A ladder of bounds on the lowest ¹A₁, ³T₂ and ¹T₂ levels of BeH₄⁶⁺ (centred tetrahedron, R = 0.8 bohr)

Two electrons move in the continuum around fixed nuclei: H(1), H(2), H(3) and H(4) form a regular tetrahedron, at a distance R from Be at its centre, where R = 0.8. In atomic units Ĥ = h₁ + h₂ + 1/r₁₂, with h = −∇²/2 − 4/r_Be − 1/r_H(1) − 1/r_H(2) − 1/r_H(3) − 1/r_H(4). Energies omit the nuclear repulsion, 4·4/0.8 + 6·1/1.3064 ≈ 24.593. The point group is Td, with Be at (0, 0, 0) and H(1) at (0.46, 0.46, 0.46) and the others placed by symmetry. In each of the sectors ¹A₁ (totally symmetric), ³T₂ (transforming like z) and ¹T₂, the levels are E₀ ≤ E₁ ≤ …, with each multiplet counted once. Enclose E₀.

Bounds are rounded outwards (lower ones and ρ down, upper ones up). Percentage gaps come from the printed numbers.

The simplest bound unites the centres. With the hydrogen-like g_A = −∇²/2 − 8/r_A, h = (1/2)g_Be + (1/8)g_H(1) + (1/8)g_H(2) + (1/8)g_H(3) + (1/8)g_H(4), so dropping the repulsion and filling each g's shells gives at least −64 for singlets (1s²) and −40 for triplets (1s 2s). The states of h below −2.5 are counted by the eigenvalues above 1 of its Birman–Schwinger kernel. Expanding that in 1425 Sturmians, with a bound on the rest, shows that eigenvalue number 15 is at most 0.906, so there are only 14: 3×a₁ + 3×t₂ + e. Gaussian orbitals |i⟩ approximate those, and 3×t₂ + e + 2×a₁ more, marked °, allow for correlation. Bounds on their residuals prove h ≥ Σ eᵢ|i⟩⟨i| − 2.5(1 − P), where P projects on all 27. These are the main ones used below, with their radius about the centre of charge, their mean inverse distance from each kind of centre (which shows where they sit) and their e:

orbital | √⟨r²⟩ | ⟨1/r_Be⟩ | ⟨1/r_H(1)⟩ | e
1a₁ | 0.424 | 4.03 | 1.25 | −12.981
1t₂ | 0.945 | 1.35 | 1.13 | −6.093
2a₁ | 1.16 | 1.52 | 0.97 | −5.455
2t₂ | 1.47 | 0.83 | 0.82 | −3.480
3t₂ | 2.0 | 0.71 | 0.61 | −2.953
3a₁ | 2.3 | 0.73 | 0.55 | −2.756
4t₂° | 1.4 | 1.21 | 0.96 | −1.405
4a₁° | 1.5 | 1.02 | 1.26 | −1.030

¹A₁ has 5·6/2 (a₁⊗a₁) + 6·7/2 (t₂⊗t₂) + 2·3/2 (e⊗e) = 39 configurations. ³T₂ has 5·6 (a₁⊗t₂) + 6·5/2 (t₂⊗t₂) + 6·2 (t₂⊗e) = 57 configurations. ¹T₂ has 5·6 (a₁⊗t₂) + 6·7/2 (t₂⊗t₂) + 6·2 (t₂⊗e) = 63 configurations. Without repulsion a configuration has its bare energy, the sum of its e. A state with an electron outside P is only known to lie above −12.981 − 2.5 = −15.481, a ceiling on every bound from these orbitals. Bazley's projection restores part of the repulsion: by Cauchy–Schwarz, 1/r₁₂ is at least the operator that is (Q r₁₂ Q)⁻¹ on a set Q of configurations and 0 elsewhere, so that replacement lowers every level.

Alone in Q, a configuration is lifted by 1/⟨r₁₂⟩, which is less than its true ⟨1/r₁₂⟩, while the others stay at their bare energies. The lowest few are:

sector | configuration | bare | ⟨r₁₂⟩ | bare + 1/⟨r₁₂⟩ | ⟨1/r₁₂⟩
¹A₁ | (1a₁)² | −12.981 − 12.981 = −25.962 | 0.5373 | −24.10 | 2.53
¹A₁ | 1a₁ 2a₁ | −12.981 − 5.455 = −18.436 | 1.128 | −17.55 | 1.34
¹A₁ | 1a₁ 3a₁ | −12.981 − 2.756 = −15.737 | 2.197 | −15.28 | 0.659
¹A₁ | 1a₁ 4a₁° | −12.981 − 1.030 = −14.011 | 1.342 | −13.27 | 1.02
³T₂ | 1a₁ 1t₂ | −12.981 − 6.093 = −19.074 | 1.012 | −18.09 | 1.16
³T₂ | 1a₁ 2t₂ | −12.981 − 3.480 = −16.461 | 1.430 | −15.76 | 0.815
³T₂ | 1a₁ 3t₂ | −12.981 − 2.953 = −15.934 | 1.948 | −15.42 | 0.645
³T₂ | 1a₁ 4t₂° | −12.981 − 1.405 = −14.386 | 1.285 | −13.61 | 1.10
¹T₂ | 1a₁ 1t₂ | −12.981 − 6.093 = −19.074 | 0.9045 | −17.97 | 1.43
¹T₂ | 1a₁ 2t₂ | −12.981 − 3.480 = −16.461 | 1.425 | −15.76 | 0.839
¹T₂ | 1a₁ 3t₂ | −12.981 − 2.953 = −15.934 | 1.931 | −15.42 | 0.722
¹T₂ | 1a₁ 4t₂° | −12.981 − 1.405 = −14.386 | 1.272 | −13.60 | 1.21

With Q made of all configurations of the lowest orbitals (15 s in all), each sector's first two levels are bounded as follows:

orbitals | size of Q in ¹A₁ | E₀ ≥ | E₁ ≥ | size of Q in ³T₂ | E₀ ≥ | E₁ ≥ | size of Q in ¹T₂ | E₀ ≥ | E₁ ≥
1 | 1 | −24.101 | −18.436 | 0 | −19.074 | −16.461 | 0 | −19.074 | −16.461
4 | 2 | −24.077 | −18.436 | 1 | −18.086 | −16.461 | 2 | −17.967 | −16.461
5 | 4 | −23.987 | −17.457 | 2 | −18.070 | −16.461 | 3 | −17.967 | −16.461
8 | 6 | −23.987 | −17.456 | 5 | −18.067 | −15.934 | 7 | −17.958 | −15.934
14 | 13 | −23.957 | −17.409 | 15 | −18.034 | −15.759 | 18 | −17.911 | −15.753
22 | 24 | −23.927 | −17.404 | 35 | −17.997 | −15.709 | 40 | −17.836 | −15.700
27 | 39 | −23.744 | −17.257 | 57 | −17.967 | −15.703 | 63 | −17.794 | −15.696

For a normalized ψ of K symmetrized correlated Gaussians, λ = ⟨Ĥ⟩ is an upper bound and r = (Ĥ − λ)ψ is the residual. If λ < ρ ≤ E₁, then (Ĥ − E₀)(Ĥ − ρ) ≥ 0, which gives Temple's E₀ ≥ λ − ‖r‖²/(ρ − λ). Even with half its kinetic energy, h is certified to stay above −22. So with T the electrons' kinetic energy and any s > 0, Ĥ + c ≥ (T + s)/2 for c = 44 + s/2. Dividing the product by Ĥ + c discounts the residual's short wavelengths, and gives the weighted bound E₀ ≥ λ − μ(ρ + c)/(ρ − λ) for a certified μ ≥ 2⟨r|(T + s)⁻¹|r⟩. Both norms are rounded up far enough to cover the rounding of λ.

¹A₁ has ρ = −17.257, s = 10 and c = 49:

K | λ | ‖r‖² | μ | Temple's bound | weighted bound | seconds
1 | −22.187 | 139 | 2.53 | −50.4 | −38.478 | 0.2
2 | −23.253 | 121 | 0.699 | −43.5 | −26.954 | 0.3
4 | −23.492 | 81.1 | 0.188 | −36.5 | −24.450 | 0.5
8 | −23.564 | 40.1 | 0.0292 | −29.93 | −23.711 | 1.0
16 | −23.5741 | 18.2 | 0.00435 | −26.46 | −23.5960 | 3.6
32 | −23.57571 | 5.61 | 0.000328 | −24.464 | −23.57736 | 11
64 | −23.5758263 | 2.15 | 1.96×10⁻⁵ | −23.917 | −23.5759248 | 49

In the last row ρ − λ = 6.3188263, so the weighted bound subtracts 1.96×10⁻⁵·31.743/6.3188263 ≤ 0.0000985.

³T₂ has ρ = −15.703, s = 10 and c = 49:

K | λ | ‖r‖² | μ | Temple's bound | weighted bound | seconds
2 | −17.631 | 71.7 | 0.550 | −54.9 | −27.130 | 0.08
4 | −17.856 | 48.8 | 0.177 | −40.6 | −20.594 | 0.2
8 | −17.928 | 22.5 | 0.0428 | −28.1 | −18.569 | 0.5
16 | −17.947 | 14.6 | 0.00989 | −24.46 | −18.094 | 1.5
32 | −17.9509 | 6.18 | 0.00119 | −20.71 | −17.9686 | 5.9
64 | −17.95138 | 2.39 | 0.000121 | −19.02 | −17.95318 | 18
128 | −17.951421 | 0.919 | 2.67×10⁻⁵ | −18.361 | −17.951817 | 62

In the last row ρ − λ = 2.248421, so the weighted bound subtracts 2.67×10⁻⁵·33.297/2.248421 ≤ 0.000396.

¹T₂ has ρ = −15.696, s = 10 and c = 49:

K | λ | ‖r‖² | μ | Temple's bound | weighted bound | seconds
2 | −17.419 | 74.8 | 0.565 | −60.9 | −28.340 | 0.07
4 | −17.649 | 50.6 | 0.180 | −43.6 | −20.719 | 0.2
8 | −17.712 | 34.3 | 0.0651 | −34.8 | −18.788 | 0.4
16 | −17.740 | 16.0 | 0.0115 | −25.57 | −17.928 | 1.2
32 | −17.7446 | 6.13 | 0.00145 | −20.74 | −17.7682 | 3.8
64 | −17.74515 | 2.85 | 0.000149 | −19.14 | −17.74758 | 15
128 | −17.745206 | 0.940 | 2.24×10⁻⁵ | −18.204 | −17.745571 | 57

In the last row ρ − λ = 2.049206, so the weighted bound subtracts 2.24×10⁻⁵·33.304/2.049206 ≤ 0.000365.

Here are the lower bounds together. In brackets is each one's gap to the best upper bound, relative to the ionization energy (the ion's ground energy, from a separate trial function, less this level's upper bound: −12.980 + 23.575 = 10.595 for ¹A₁, −12.980 + 17.951 = 4.971 for ³T₂, −12.980 + 17.745 = 4.765 for ¹T₂).

method | ¹A₁ | ³T₂ | ¹T₂
united centres | −64 (382%) | −40 (444%) | −64 (971%)
bare | −25.962 (23%) | −19.074 (23%) | −19.074 (28%)
Bazley, one configuration | −24.101 (5.0%) | −18.086 (2.7%) | −17.969 (4.7%)
Bazley, 27 orbitals | −23.744 (1.6%) | −17.967 (0.31%) | −17.794 (1.0%)
Temple | −23.917 (3.2%) | −18.361 (8.2%) | −18.204 (9.6%)
weighted | −23.5759248 (0.00093%) | −17.951817 (0.0080%) | −17.745571 (0.0077%)
E₀ ∈ | [−23.5759248, −23.5758263] | [−17.951817, −17.951421] | [−17.745571, −17.745206]

³T₂ − ¹A₁ is in [5.6240093, 5.6245038], and the first row whose bound on ³T₂ proves that order is "bare". ¹T₂ − ¹A₁ is in [5.8302553, 5.8307188], and the first row whose bound on ¹T₂ proves that order is "bare". Adding at least 24.592 for the centres puts ¹A₁ above 1.016, at least 14.613 above separated ground-state Be²⁺ + H⁺ + H⁺ + H⁺ + H⁺ (at most −(4 − 5/16)² ≤ −13.597, by a screened 1s² trial function). Adding at least 24.592 for the centres puts ³T₂ above 6.640, at least 15.140 above separated ground-state Be³⁺ + H + H⁺ + H⁺ + H⁺ (−8 − 1/2 = −8.5). The lowest triplet is ³T₂, as the same methods give ³A₁ ≥ −17.486, ³E ≥ −15.576 and at least −15.481 in every other sector. The last trial functions have these means, which are not bounds (Σ runs over the electrons, and equivalent centres are averaged):

state | kinetic energy | r₁₂ | 1/r₁₂ | Σ1/r_Be | Σ1/r_H(1)
¹A₁ | 14.107 | 0.598 | 2.243 | 7.490 | 2.492
³T₂ | 11.243 | 1.08 | 1.084 | 5.229 | 2.340
¹T₂ | 11.254 | 1.02 | 1.233 | 5.242 | 2.317